A nuclear rotor with two frozen quasiparticles at spin 17: bounds from sums of squares

A rigid core with rotational constants a_k = 1, 6, 2 carries a fixed angular momentum j = (9/2, 0, 9/2). Its energy is Σ a_k (S_k − j_k)², less the constant 60.75. On the 35 states of S = 17, with [S_x, S_y] = iS_z,
H = S_x² + 6 S_y² + 2 S_z² − 9 S_x − 18 S_z.
Bound the lowest eigenvalue E.

Bounds are rounded outwards (lower ones down, upper ones up). Gaps and percentages come from the printed numbers, unless stated otherwise.

A coherent state along the unit vector n has ⟨S_x²⟩ = 280.5 n_x² + 8.5, so ⟨H⟩ = 280.5 n_x² + 1683 n_y² + 561 n_z² − 153 n_x − 306 n_z + 76.5. At n = (√0.8236, 0, 0.42), E ≤ 139.2. At the unrounded minimum the curvatures of ⟨H⟩/S are 37.11 and 174.9, so harmonic fluctuations would lower its 139.11 by (√174.9 − √37.11)²/4, to 126.39 (uncertified). With m the projection on the unrounded best n, the states m = 16 and 15 lie 106 and 207 above m = 17, and |⟨17|H|15⟩| ≈ 49.5. Mixing m ≥ 15 gives E ≤ 127.88, m ≥ 13 gives E ≤ 126.02, m ≥ 9 gives E ≤ 125.60 and m ≥ 1 gives E ≤ 125.58.

Berezin–Lieb. H is an integral over coherent-state projectors, which resolve the identity, of a function found by S_x → 18 n_x and S_x² → 18·18.5 n_x² − 9. So E is at least that function's minimum on the sphere. The function is 333 n_x² + 1998 n_y² + 666 n_z² − 162 n_x − 324 n_z − 81. Adding −246.42 (n² − 1) and completing squares, E ≥ −81 + 246.42 − 81²/86.58 − 162²/419.58 ≥ 27.0.

Real squares. Adding −0.72 times the Casimir S_x² + S_y² + S_z² = 306 gives H − 220.32 = 0.28 S_x² + 5.28 S_y² + 1.28 S_z² − 9 S_x − 18 S_z. Completing each square, E ≥ 220.32 − 4.5²/0.28 − 9²/1.28 ≥ 84.7. Equality would need the sharp values S_x ≈ 16.1, S_y = 0 and S_z ≈ 7.03, against ΔS_y ΔS_z ≥ |⟨S_x⟩|/2 ≈ 8.05.

Complex squares are positive too, and bring in the commutators:
A = 0.215 S_x + 0.21 iS_y − 3.2665, A†A = 0.046225 S_x² + 0.0441 S_y² − 1.404595 S_x − 0.04515 S_z + 10.67002225,
B = 1.215 S_z − 2.467 iS_y − 8.895, B†B = 6.086089 S_y² + 1.476225 S_z² − 2.997405 S_x − 21.61485 S_z + 79.121025.
With −0.785 times the Casimir,
H − 240.21 = 0.215 S_x² + 5.215 S_y² + 1.215 S_z² − 9 S_x − 18 S_z = A†A/0.215 + B†B/1.215 + r S_y² − 3.2665²/0.215 − 8.895²/1.215,
where r = 5.215 − 0.21²/0.215 − 2.467²/1.215 ≈ 0.00076 > 0. So E ≥ 240.21 − 3.2665²/0.215 − 8.895²/1.215 ≥ 125.46.

Diagonalization gives E ≤ 125.5755, which is about 13.5 below the best coherent state's 139.11. Gaps are shares of that 13.5. The ground state's unrounded moments give ⟨A†A/0.215⟩ ≈ 0.10, ⟨B†B/1.215⟩ ≈ 0.0081 and ⟨r S_y²⟩ ≈ 0.0028. The harmonic estimate is too high by 6.0%. The best sums of squares of polynomials of degree d in the spin give these bounds, beside the (uncertified) moments of their dual solutions. Each row has its own certificate, which isn't printed, so d = 1 can beat the rounded squares above.
d | operators | E ≥ | gap | ⟨S_x²⟩ | ⟨S_y²⟩ | ⟨S_z²⟩ | ⟨S_x⟩ | ⟨S_z⟩ | time
1 | 4 | 125.4649 | 0.82% | 233.34 | 3.73 | 68.93 | 15.16 | 7.32 | 30 ms
2 | 9 | 125.5752 | 0.0022% | 233.54 | 3.76 | 68.70 | 15.15 | 7.31 | 70 ms
exact | – | 125.5754 | – | 233.54 | 3.76 | 68.70 | 15.15 | 7.31 | –

For other spins, with the linear terms multiplied by S/17, the energy, that scale and each method's gap are below. The row S = 17 uses the figures above, and the others unrounded ones.
S | E ≤ | scale | Berezin–Lieb | real squares | d = 1 | d = 2
4 | 16.0 | 3.66 | 683% | 248% | 12% | 0.40%
17/2 | 44.4 | 7.03 | 718% | 286% | 1.4% | 0.024%
17 | 125.6 | 13.5 | 730% | 303% | 0.82% | 0.0022%
34 | 396.8 | 26.6 | 731% | 310% | 0.44% | ≤0.01%
68 | 1374.7 | 52.8 | 732% | 313% | 0.23% | ≤0.01%